Bound states of a waveguide link with two leads

· · · · · A · ↑
· · · B · C D E
· · F G · H · ·
· · · I J K L ·
↑ · M N · O · ·
P Q R · · · · ·
· S · · · · · ·

The lettered columns are 3, 3, 3, 3, 2, 2, 2 and 3 wide, and the rows, from the top, 2, 2, 3, 3, 3, 3 and 3 high. Each arrow continues its row or column to infinity. With hard walls, bound the eigenvalues λₙ of −∇² below the continuum.

Bounds are rounded outwards (lower ones down, upper ones up). Gaps and binding energies come from the printed numbers.

The leads are 3 wide, so the continuum's edge is π²/9 = 1.096623. Cutting off the leads and separating these pieces, with Neumann conditions on all sides that aren't entirely wall, can only lower any level that lies below the edge:

piece | size | hard on | levels/π²
AC | 2×4 | left, top | (1/4)² + (1/8)² = 5/64; too high: (1/4)² + (3/8)² = 13/64
BG | 3×5 | right, top | (1/6)² + (1/10)² = 17/450; too high: (1/6)² + (3/10)² = 53/450
D | 2×2 | bottom, top | too high: 0 + (1/2)² = 1/4
E | 3×2 | right, bottom | (1/6)² + (1/4)² = 13/144; too high: (1/2)² + (1/4)² = 5/16
F | 3×3 | left, bottom, top | too high: (1/6)² + (1/3)² = 5/36
H | 2×3 | left, right | too high: (1/2)² + 0 = 1/4
IJKL, PQR | 9×3 | left, right | (1/9)² + 0 = 1/81; (2/9)² + 0 = 4/81; too high: (1/3)² + 0 = 1/9
MN | 6×3 | left, right | (1/6)² + 0 = 1/36; too high: (1/3)² + 0 = 1/9
O | 2×3 | left, right, bottom | too high: (1/2)² + (1/6)² = 5/18
S | 3×3 | left, right, bottom | too high: (1/3)² + (1/6)² = 5/36

With eight values below 1/9, at most eight levels lie there. Hard walls around BGIN give 130/1089, too high to show binding.

Cut each lead off. A hard wall at the cut raises the levels. A Robin wall with the coefficient κ = √(t − ε), where t is that lead's threshold, can only lower any level that lies below the energy ε. With ε at the edge, finite elements (Lehmann–Goerisch from below, Ritz from above) bracket the count:

lead kept, in widths | Robin levels ≥ | hard levels ≤ | count | time
0 | 0.7726, 0.7925, 0.9415, 1.002, 1.089, 1.210 | 0.7832, 0.8474, 0.9728, 1.018, 1.154 | 4 to 5 | 0.7 s
1/2 | 0.7818, 0.8195, 0.9543, 1.005, 1.094, 1.195 | 0.7825, 0.8298, 0.9637, 1.012, 1.135 | 4 to 5 | 0.8 s
3/2 | 0.7821, 0.8244, 0.9583, 1.007, 1.094, 1.141 | 0.7823, 0.8250, 0.9595, 1.009, 1.115 | 4 to 5 | 0.9 s

Putting ε at each level gives the lower bounds below, and trial tails that decay at the rate κ give the upper ones. Binding is the edge minus the upper bound.

n | κ | lower | upper | binding/edge | gap/binding
1 | 0.5606 | 0.782188 | 0.782217 | 28.7% | 0.0092%
2 | 0.5213 | 0.824709 | 0.824748 | 24.8% | 0.014%
3 | 0.3709 | 0.958927 | 0.958969 | 12.6% | 0.031%
4 | 0.2975 | 1.00793 | 1.00806 | 8.08% | 0.15%
5 | 0.0181 | 1.096260 | 1.096292 | 0.030% | 9.7%

So exactly five levels lie below the edge, and the hard walls miss one. The maps give the trial probabilities in percent (uncertified), with the sign of ψ, or ± where both signs matter.

n = 1, with under 1% in the leads:
 ·  ·  ·  ·  · <1  ·  ·
 ·  ·  ·  1  · <1 <1 <1
 ·  ·  3 20  · <1  ·  ·
 ·  ·  · 37  8  3 <1  ·
 ·  ·  6 12  · <1  ·  ·
 1  4  4  ·  ·  ·  ·  ·
 ·  1  ·  ·  ·  ·  ·  ·

n = 2, with 2% in the leads:
  ·   ·   ·   ·   ·  <1   ·   ·
  ·   ·   ·  <1   ·  <1  <1  <1
  ·   ·  −1  −5   ·  <1   ·   ·
  ·   ·   ·  −5  −1  −1  <1   ·
  ·   ·  +4  <1   ·  <1   ·   ·
+13 +44 +16   ·   ·   ·   ·   ·
  ·  +8   ·   ·   ·   ·   ·   ·

n = 3, with 3% in the leads:
  ·   ·   ·   ·   ·  <1   ·   ·
  ·   ·   ·  +3   ·  <1  <1  <1
  ·   ·  +6 +25   ·  <1   ·   ·
  ·   ·   ·  ±4  <1  −1  <1   ·
  ·   · −21 −18   ·  <1   ·   ·
 +7  +6  −5   ·   ·   ·   ·   ·
  ·  +1   ·   ·   ·   ·   ·   ·

n = 4, with 2% in the leads:
  ·   ·   ·   ·   ·  <1   ·   ·
  ·   ·   ·  −1   ·  <1  <1  <1
  ·   ·  −3 −11   ·  +1   ·   ·
  ·   ·   ·  ±2 +16 +38  +7   ·
  ·   ·  −7  −2   ·  +1   ·   ·
 +3  +2  −4   ·   ·   ·   ·   ·
  ·  <1   ·   ·   ·   ·   ·   ·

n = 5, with 78% in the leads:
 ·  ·  ·  ·  · <1  ·  ·
 ·  ·  · <1  · <1 <1 <1
 ·  · <1 −1  · <1  ·  ·
 ·  ·  · +2 ±1 −4 −1  ·
 ·  · <1 +3  · <1  ·  ·
+5 ±2 −3  ·  ·  ·  ·  ·
 · <1  ·  ·  ·  ·  ·  ·